Temple and Schur bounds for Ni₂Fe₂ as a butterfly

Sites 1, 2 are Ni²⁺ (s = 1); sites 3, 4 are Fe³⁺ (s = 5/2). H = Σ J Sᵢ·Sⱼ over 5 bonds (model values, cm⁻¹):
J = 40 on 1–4, 2–4
J = 36 on 1–3
J = 30 on 2–3
J = 4 on 1–2
Bound E(S), the lowest energy of total spin S, and find the ground state's spin.

Bounds are rounded outwards (lower ones down, upper ones up), and the squared elements w and the terms of Schur's sum are rounded up. Errors and differences come from the printed numbers.

With S(…) summing spins, H is H₀ = 4 S₁·S₂ + 36 S(1,2)·S(3,4) plus V = 4 S₁·S₄ − 6 S₂·S₃ + 4 S₂·S₄. If S(1,2) and S(3,4) have spins a and b, H₀ has Kambe's levels ε = −16 a(a+1) − 18 b(b+1) + 18 S(S+1) − 8. Piece by piece,
  4 S₄·S(1,2) ≥ −4×2×(5/2 + 1) = −28
  −6 S₂·S₃ ≥ −6×1×(5/2) = −15
So V ≥ −28 − 15 = −43.

By Weyl, a sector's nth level is at least its nth ε − 43; ρ is this bound for n = 2. Its first Kambe state has ⟨H⟩ = η ≥ E, where each bond of V adds J × projection factors × the dot product of the groups it joins. V's squared elements w to other states follow from 6j symbols, and only nonzero ones are listed. Temple gives E ≥ η − Σw/(ρ − η) if η < ρ. The Schur complement gives E ≥ L if L < ρ and Σ w/(ε − 43 − L) ≤ η − L.

S = 3, 9 multiplets: (a, b) = (2, 5) at ε = −428, (2, 4) at −248, (1, 4) at −184, (2, 3) at −104, …
  η = −428 + 4×(1/2)×(1/2)×(−12) − 6×(1/2)×(1/2)×(−12) + 4×(1/2)×(1/2)×(−12) = −434, and ρ = −291.
  To (2, 4) at −248: w = (4 + 6 + 4)²×11/24 < 89.84
  To (1, 4) at −184: w = (4 − 6 − 4)²×55/72 = 27.5
  Temple: E ≥ −434 − 117.34/143 ≥ −434.821.
  Schur: L = −434.758 works, as 89.84/143.758 + 27.5/207.758 ≤ 0.625 + 0.1324 = 0.7574 ≤ 0.758.

S = 2, 9 multiplets: (a, b) = (2, 4) at ε = −356, (2, 3) at −212, (1, 3) at −148, (2, 2) at −104, …
  η = −356 + 4×(1/2)×(1/2)×(−10) − 6×(1/2)×(1/2)×(−10) + 4×(1/2)×(1/2)×(−10) = −361, and ρ = −255.
  To (2, 3) at −212: w = (4 + 6 + 4)²×5/7 = 140
  To (1, 3) at −148: w = (4 − 6 − 4)²×10/7 < 51.43
  Temple: E ≥ −361 − 191.43/106 ≥ −362.806.
  Schur: L = −362.601 works, as 140/107.601 + 51.43/171.601 ≤ 1.3012 + 0.2998 = 1.601 ≤ 1.601.

Diagonalization certifies −434.61766 ≤ E(3) ≤ −434.61765. Errors from that upper end, relative to η − E ≈ −434 + 434.61765 = 0.61765, with Schur and Ritz keeping the lowest Kambe states exactly:
  Weyl: ≥ −471 (5890%)
  Temple: ≥ −434.821 (33%)
  1 state: ≥ −434.758 (23%), ≤ −434 (100%)
  2 states: ≥ −434.642 (3.9%), ≤ −434.490 (21%)
  3 states: ≥ −434.61802 (0.060%), ≤ −434.6145 (0.51%)
  5 states: ≥ −434.61767 (<0.01%), ≤ −434.61755 (0.016%)
With the true second level, about −253.7, in place of ρ, Temple's formula would give −434 − 117.34/180.3 ≈ −434.651, an error of 5.4%.

For other spins Weyl gives E(1) ≥ −327 from (2, 3), E(4) ≥ −327 from (2, 5), E(0) ≥ −255 from (2, 2), and no less for the rest. So S = 3 is lowest, by between −362.601 + 434.61765 = 72.01665 and −361 + 434.61766 = 73.61766 cm⁻¹.